A particle in a nonomino

A · B ·
C D E ·
F G H I

A to I are unit squares. Bound the lowest eigenvalue λ of the continuum −∇² in the lettered region, with ψ = 0 on its walls. Which shared edges matter most to the lower bound?

Bounds are rounded outwards (lower ones down, upper ones up). Gaps, losses and percentages come from the printed bounds.

Enlarging the region lowers λ, so the enclosing 4×3 box gives λ ≥ π²(1/16 + 1/9) ≥ 1.713. Rounding it into a disc of the same area 9 also lowers it (Faber–Krahn), so λ ≥ 2.4048²π/9 ≥ 2.018. Along a wall-to-wall chord of length ℓ, the kinetic energy is at least π²/ℓ² per unit probability. Summed over the axis-parallel chords through a point, 1/ℓ² is 1/16 + 1/9 = 25/144 in F and H; 1/9 + 1/9 = 2/9 in C and E; 1/16 + 1/4 = 5/16 in G; 1/9 + 1/4 = 13/36 in D; 1/16 + 1 = 17/16 in I; 1/9 + 1 = 10/9 in A and B. So λ ≥ 25π²/144 ≥ 1.713.

The inscribed 3×2 rectangle CDEFGH gives λ ≤ 13π²/36 ≤ 3.565. A better trial state mixes the normalized ground states of four rectangles, each extended by zero: u₁ on CDEFGH (3×2, level 3.565), u₂ on FGHI (4×1, level 10.49), u₃ on ACF (1×3, level 10.97) and u₄ on BEH (1×3, level 10.97). Where they overlap, (∫uᵢuⱼ, ∫∇uᵢ·∇uⱼ) is (0.534, 1.65) for u₁u₂; (0.290, 0.637) for u₁u₃ and u₁u₄; (0.0859, 0.148) for u₂u₃; (0.207, 0.356) for u₂u₄. These are rounded to the safe side, and ψ = 50u₁ + 2u₂ + 3u₃ + 3u₄ has ∫ψ² ≥ 2806.3148 and ∫|∇ψ|² ≤ 9870.168, so λ ≤ 3.518.

Hersch's method gives each shared edge its own number p, and adds p∫ψ² over that edge to the energy on one side and −p∫ψ² on the other, which changes nothing in total. Each square then separates into intervals with these Robin coefficients at their ends (∞ at walls), and λ is at least the lowest square's level. The table gives each interval's two coefficients and its ground state, with rounded constants and coordinates measured within the square, and adds up the exact levels, each rounded down.

square | x ends: ground state | y ends: ground state | level ≥
A | (∞, ∞): sin(πx) | (−2.6, ∞): sinh(2.57(1−y)) | 9.86 − 6.61 = 3.25
B | (∞, ∞): sin(πx) | (−2.6, ∞): sinh(2.57(1−y)) | 9.86 − 6.61 = 3.25
C | (∞, −0.33): sin(1.33x) | (0.09, 2.6): sin(1.21(1−y) + 0.44) | 1.76 + 1.46 = 3.22
D | (0.33, 0.17): cos(0.689x − 0.45) | (0.14, ∞): sin(1.66(1−y)) | 0.47 + 2.73 = 3.20
E | (−0.17, ∞): sin(1.45(1−x)) | (−0.14, 2.6): sin(1.05(1−y) + 0.39) | 2.11 + 1.11 = 3.22
F | (∞, −0.66): sin(0.976x) | (∞, −0.09): sin(1.51y) | 0.95 + 2.28 = 3.23
G | (0.66, 0.49): cos(1.02x − 0.57) | (∞, −0.14): sin(1.48y) | 1.04 + 2.17 = 3.21
H | (−0.49, 2.6): sin(0.696(1−x) + 0.26) | (∞, 0.14): sin(1.66y) | 0.48 + 2.73 = 3.21
I | (−2.6, ∞): sinh(2.57(1−x)) | (∞, ∞): sin(πy) | −6.61 + 9.86 = 3.25

Hence λ ≥ 3.20, set by D. Subdividing tightens this. Each row below uses the optimal p on its grid for the lower bound, and Rayleigh–Ritz with piecewise biquadratic functions for the upper one. Graded parts grow as 1:3:5:… from both ends.

parts per side | numbers p | functions | lower | upper | gap/upper | time
1 | 10 | 21 | 3.22 | 3.41 | 5.6% | 7 ms
2 equal | 56 | 113 | 3.268 | 3.362 | 2.8% | 20 ms
4 equal | 256 | 513 | 3.308 | 3.352 | 1.3% | 30 ms
8 equal | 1088 | 2177 | 3.329 | 3.349 | 0.60% | 0.1 s
8 graded | 1088 | 2177 | 3.3379 | 3.3471 | 0.27% | 90 ms
16 graded | 4480 | 8961 | 3.3440 | 3.3467 | 0.081% | 0.6 s

The certificate's 3.20 closes 89% of the gap between Faber–Krahn's 2.018 and the upper bound 3.3467.

The undivided squares give 3.222 with optimal p. Here one edge at a time is held at p = 0, a plain Neumann cut, and the others are re-optimized.

edge | size of its best p | λ ≥ | loss
B–E | 2.61 | 2.999 | 0.223
A–C | 2.61 | 3.017 | 0.205
H–I | 2.61 | 3.054 | 0.168
F–G | 0.67 | 3.110 | 0.112
G–H | 0.50 | 3.145 | 0.077
C–D | 0.33 | 3.177 | 0.045
D–G | 0.15 | 3.200 | 0.022
D–E | 0.17 | 3.207 | 0.015
E–H | 0.15 | 3.215 | 0.007
C–F | 0.09 | 3.220 | 0.002